Ground-state bootstrap of a double well coupled to three harmonic modes

On the whole of ℝ⁴, with ħ = 1, H = ½(p_x² + p_y² + p_z² + p_w²) + V and
  V = 0.5(x² − 1)² + 2(y − x)² + (z − y)² + (w − x²)².
Bound the ground energy E₀ on both sides.

Bounds, including derived ones, are rounded outwards (lower ones down, upper ones up). Widths, growth factors and percentages come from the printed numbers, and keep two significant digits.

Expanded, V = 1.5x⁴ − 2x²w + x² − 4xy + 3y² − 2yz + z² + w² + 0.5. The ground state is invariant under (x, y, z) → (−x, −y, −z). The partial derivatives of V are
  V_x = 6x³ − 4xw + 2x − 4y
  V_y = −4x + 6y − 2z
  V_z = −2y + 2z
  V_w = −2x² + 2w
Stationarity, ⟨[H, O]⟩ = 0, gives
  O = xp_x: ⟨p_x²⟩ = 6⟨x⁴⟩ − 4⟨x²w⟩ + 2⟨x²⟩ − 4⟨xy⟩
  O = yp_y: ⟨p_y²⟩ = −4⟨xy⟩ + 6⟨y²⟩ − 2⟨yz⟩
  O = zp_z: ⟨p_z²⟩ = −2⟨yz⟩ + 2⟨z²⟩
  O = wp_w: ⟨p_w²⟩ = −2⟨x²w⟩ + 2⟨w²⟩
  O = p_w: −2⟨x²⟩ + 2⟨w⟩ = 0
  O = xp_y − yp_x: −6⟨x³y⟩ + 4⟨xyw⟩ − 4⟨x²⟩ + 4⟨xy⟩ − 2⟨xz⟩ + 4⟨y²⟩ = 0
So E₀ = ⟨ε⟩, with ε = 4.5x⁴ − 5x²w + 2x² − 8xy + 6y² − 4yz + 2z² + 2w² + 0.5.

Every state has ⟨O†O⟩ ≥ 0, and the ground state also has ⟨O†[H, O]⟩ ≥ 0, as O cannot lower its energy. For O = ∂_x + W, with a polynomial W, these are ⟨P⟩ ≥ 0 and ⟨N⟩ ≥ 0, where
  P = xV_x + W² − W_x, N = ½V_xx − 2WV_x + 0.5|∇W|², and likewise in the other variables.

From below:
  O = ∂_x + 1.6x − 1.1y − 0.3z: P₁ = 6x⁴ − 4x²w + 4.56x² − 7.52xy − 0.96xz + 1.21y² + 0.66yz + 0.09z² − 1.6
  O = ∂_y − 1.1x + 2y − 0.7z: P₂ = 1.21x² − 8.4xy + 1.54xz + 10y² − 4.8yz + 0.49z² − 2
  O = ∂_z − 0.3x − 0.7y + 1.2z: P₃ = 0.09x² + 0.42xy − 0.72xz + 0.49y² − 3.68yz + 3.44z² − 1.2
  O = ∂_w + 1.4w − 1.4x²: P₄ = 1.96x⁴ − 5.92x²w + 3.96w² − 1.4
  ε − 0.516P₁ − 0.5P₂ − 0.48P₃ − 0.502P₄ − 0.032V_w = 0.42008x⁴ + 0.03584x²w − 0.93716x² − 0.12128xy + 0.07096xz + 0.14044y² − 0.17416yz + 0.05736z² + 0.01208w² − 0.064w + 3.6044
This equals 3.02 + Σ vᵀGv, where the positive pivots of G's Gaussian elimination show that it is a sum of squares:
  v = (w, x², 1), G = [0.01208, 0.01792, −0.032; 0.01792, 0.42008, −0.48358; −0.032, −0.48358, 0.5844], pivots ≈ 0.012, 0.39, 0.016
  v = (z, y, x), G = [0.05736, −0.08708, 0.03548; −0.08708, 0.14044, −0.06064; 0.03548, −0.06064, 0.03], pivots ≈ 0.057, 0.0082, 0.0025
Hence E₀ ≥ 3.02.

Give weight 1 to x and weight 2 to y, z, w and each momentum. Both conditions, for all O up to a total weight, and stationarity, for products of two such O, form a semidefinite program in the moments. Its least and greatest ⟨H⟩ bound E₀, and its duals are checked exactly. The width between the bounds is relative to the zero-point energy, E₀ − min V ≈ 3.67.

constraints | free moments | lower | upper | width | seconds
⟨V⟩ with position moments only | 10 | 0 | none | — | 0.01
weight 2, without ⟨O†[H, O]⟩ ≥ 0 | 8 | 3.08 | none | — | 0.02
weight 2 (10 operators) | 8 | 3.08 | 4.14 | 0.29 | 0.03
weight 3 (18 operators) | 24 | 3.652 | 3.82 | 0.046 | 0.08
weight 4 (54 operators) | 66 | 3.670148 | 3.67046 | 8.5×10⁻⁵ | 1
weight 5 (90 operators) | 176 | 3.6702412 | 3.6702491 | 2.2×10⁻⁶ | 11

Trial states give E₀ ≤ 4.09 (Hartree product) and E₀ ≤ 3.6702449 (20 oscillator states a variable). The bootstrap's upper bound passes the first at weight 3.

With constraints left out at weight 4, each bound's distance from the opposite end of the best interval, [3.6702412, 3.6702449], grows by the factor in brackets:

restriction | lower | upper
momenta appear in no product | 3.639 (×320) | 4.01 (×1600)
no product of two momenta | 3.6690 (×13) | 3.6737 (×16)
⟨O†O⟩ only to weight 3 | 3.66924 (×10) | 3.6740 (×17)
no O of weight 4 acts on x | 3.6631 (×74) | 3.715 (×200)
no O of weight 4 acts on z | 3.66960 (×6.7) | 3.6736 (×15)

The same constraints bound other means. The further columns are uncertified.

mean of | certified at weight 4 | a loose optimum at weight 2, without ⟨O†[H, O]⟩ ≥ 0 | Hartree product state
w | [0.39244, 0.39317] | 1.05 | 0.23
x² | [0.39244, 0.39317] | 1.050 | 0.23
y² | [0.43502, 0.43573] | 1.04 | 0.20
z² | [0.58263, 0.58330] | 1.15 | 0.35
w² | [0.56562, 0.56601] | 1.46 | 0.41
xy | [0.24755, 0.24828] | 0.87 | 0 within 10⁻⁴
z²w² | [0.37863, 0.37931] | not fixed | 0.14
y²w² | [0.31119, 0.31186] | not fixed | 0.083
x⁴ | [0.38386, 0.38451] | 1.103 | 0.14

The loose optimum has ⟨x⁴⟩/⟨x²⟩² = 1.00, as if |x| took a single value, while the true ratio is in [2.483, 2.497]. O = 0.76x + 0.87y + z + 0.33xw − 0.12x³ has zero mean, ⟨O[H, O]⟩ ≤ 1.2075 and ⟨O²⟩ ≥ 2.399, so E₁ − E₀ ≤ 0.504 (diagonalization gives 0.492). A Gaussian with variances 0.22, 0.2, 0.35 and 0.35, centred at (0, 0, 0, 0.22), gives E₀ ≤ 4.097, above the best upper bound by 12% of the zero-point energy.